The Hartree–Fock weight in methyl isocyanate, from energy moments

Methyl isocyanate, C₂H₃NO, has the SMILES CN=C=O, whose order numbers its heavy atoms. The conformer taken has these (x, y, z) in Å and their images under x → −x: C1 (0, 0.03, 0.91), N2 (0, −0.50, −0.43), C3 (0, −0.12, −1.57), O4 (0, 0.12, −2.73), H on C1 (−0.89, 0.64, 1.10), H on C1 (0, −0.80, 1.62). Ĥ is the Coulomb Hamiltonian of 8 electrons (22 more are frozen) in 8 orbitals: 2a″² 11a′² 12a′² 3a″² of Hartree–Fock (RHF) in cc-pVDZ, and the span of their 4 most occupied MP2 natural virtuals. Its rounded integrals define a finite-basis problem, not the continuum one. Energies are in mEh, with totals counted from E(RHF) = −206.806 Eh. The Fock levels are 2a″ −590 (32% on O4), 11a′ −581 (32% on O4), 12a′ −433 (54% on N2), 3a″ −415 (52% on N2), 13a′ 349 (59% on C3), 4a″ 374 (56% on C3), 5a″ 676 (49% on H) and 14a′ 706. Percentages are uncertified weights of orbitals on atoms (all H together) and, below, of vectors in excitations i → a of the RHF determinant (only the largest are listed).

ψ is the lowest of 900 ¹A′ states (in Cs), with energy E₀. Bound w = |⟨Φ|ψ⟩|², for the RHF determinant Φ, from its Lanczos coefficients a_k (diagonal) and b_k, which encode its energy moments, and a sharp floor under the second level. Bounds are rounded outwards. Widths are taken from the printed bounds; other table entries, intermediate steps and diagnostics use unrounded values.

As exceptions, (V/D)², the share of the variance and the share of the slack come from the printed numbers.

The second ¹A′ level (49% 12a′ → 13a′), rounded down, is β = 369. A verified Cholesky factorization of Ĥ − β plus a rank-one term proves that only ψ lies below it (this step needs the whole matrix, and is not timed below). So w is Φ's whole weight below 369. These are the heaviest excitations in ψ, each with the norm V and mean energy D of its part of ĤΦ, and the first-order weight (V/D)² (all uncertified):
excitation | coupling V | energy D | (V/D)² | weight in ψ
12a′ 3a″ → 13a′ 4a″ | 165 | 1229 | 0.018 | 0.013
3a″² → 4a″² | 107 | 1039 | 0.011 | 0.0069
12a′² → 13a′² | 102 | 1067 | 0.0091 | 0.0063
2a″ 11a′ → 13a′ 4a″ | 80 | 1589 | 0.0025 | 0.0018
11a′ 12a′ → 13a′² | 51 | 1290 | 0.0016 | 0.0015

Their V² make up 59% of the variance, b₁² = 314.32². With a₁ = 0, Cantelli's inequality gives w ≥ 369²/(369² + 314.32²) ≈ 0.579. Next, a₂ = 1625.48, so the Ritz values are 812.74 ∓ √(812.74² + 314.32²) = −58.66 and 1684.14. As E₀ is below the first, averaging (Ĥ − 1684.14)² in Φ gives w ≤ (314.32² + 1684.14²)/1742.80² ≈ 0.967 (Gauss). For the other side, the pivots of the Lanczos matrix minus β start from d₁ = −369, with d₂ = 1625.48 − 369 + 314.32²/369 = 1524.2. Closing the chain with a* = β + b₂²/d₂ = 369 + 565.12²/1524.2 = 578.5 makes β an eigenvalue, with the levels −80.8, 369 and 1915.9 (Gauss–Radau) and the lowest eigenvector (1, −0.2572, 0.2205). No spectrum with these moments has less weight below β (Chebyshev–Markov–Stieltjes), so w ≥ 1/(1 + 0.2572² + 0.2205²) ≈ 0.897.

Repeating this for 8 steps (5 ms to find a_k and b_k), the lowest levels also enclose E₀ (Lehmann, Ritz). The last column uses the uncertified w = 0.95649:
k | a_k | b_k | d_k | a* | E₀ ≥ | E₀ ≤ | w ≥ | w ≤ | width/(1 − w)
1 | 0 | 314 | −369 | 101 | −267.8 | 0 | 0.579 | 1 | 9.7
2 | 1625 | 565 | 1524 | 579 | −80.9 | −58.6 | 0.897 | 0.967 | 1.6
3 | 2563 | 1002 | 1985 | 875 | −66.5 | −63.0 | 0.945 | 0.960 | 0.34
4 | 2729 | 1360 | 1854 | 1366 | −64.70 | −63.80 | 0.9534 | 0.9578 | 0.10
5 | 3396 | 1576 | 2030 | 1593 | −64.30 | −64.01 | 0.9554 | 0.9571 | 0.039
6 | 3562 | 1701 | 1969 | 1839 | −64.190 | −64.093 | 0.95605 | 0.95671 | 0.015
7 | 4011 | 1515 | 2173 | 1425 | −64.149 | −64.120 | 0.95634 | 0.95657 | 0.0053
8 | 3690 | 1525 | 2264 | 1396 | −64.1348 | −64.1270 | 0.956450 | 0.956518 | 0.0016

At k = 3, 77% of the slack is in the lower bound, whose spectrum puts 0.019 at 369. The true second level has 0.00015, and the heaviest excited levels have 0.0028 at 730 (40% 2a″ → 4a″), 0.0062 at 1217 (29% 12a′ 3a″ → 13a′ 4a″) and 0.0045 at 1355 (20% 12a′ 3a″ → 4a″ 14a′), uncertified. Lowering β to 152 or 22 would leave w ≥ 0.917 or 0.766. Knowing E₀ = −64.13 would give Eckart's w ≥ 369/433.13 ≈ 0.851, and Gordon's w ≤ 1/(1 + (64.13/314.32)²) ≈ 0.961, and then [0.9482, 0.9574] at k = 2, [0.9551, 0.9568] at k = 3 and [0.95611, 0.95658] at k = 4.

Varying C1–N2 (moving its two sides rigidly), with new orbitals each time:
C1–N2 | b₁ | a₂ | b₂ | β | w ≥ (Cantelli) | w at k = 2 | w later | heaviest excitation
1.30 Å | 323 | 1653 | 585 | 364 | 0.559 | [0.890, 0.966] | [0.9519, 0.9569] at k = 4 | 1.1% 12a′ 3a″ → 13a′ 4a″
1.44 Å | 314 | 1625 | 565 | 369 | 0.579 | [0.897, 0.967] | [0.9534, 0.9578] at k = 4 | 1.3% 12a′ 3a″ → 13a′ 4a″
1.70 Å | 345 | 1782 | 646 | 356 | 0.514 | [0.877, 0.967] | [0.9511, 0.9537] at k = 5 | 1.5% 12a′ 3a″ → 13a′ 4a″
1.90 Å | 400 | 1859 | 713 | 325 | 0.397 | [0.830, 0.960] | [0.9388, 0.9430] at k = 5 | 1.5% 12a′ 3a″ → 13a′ 4a″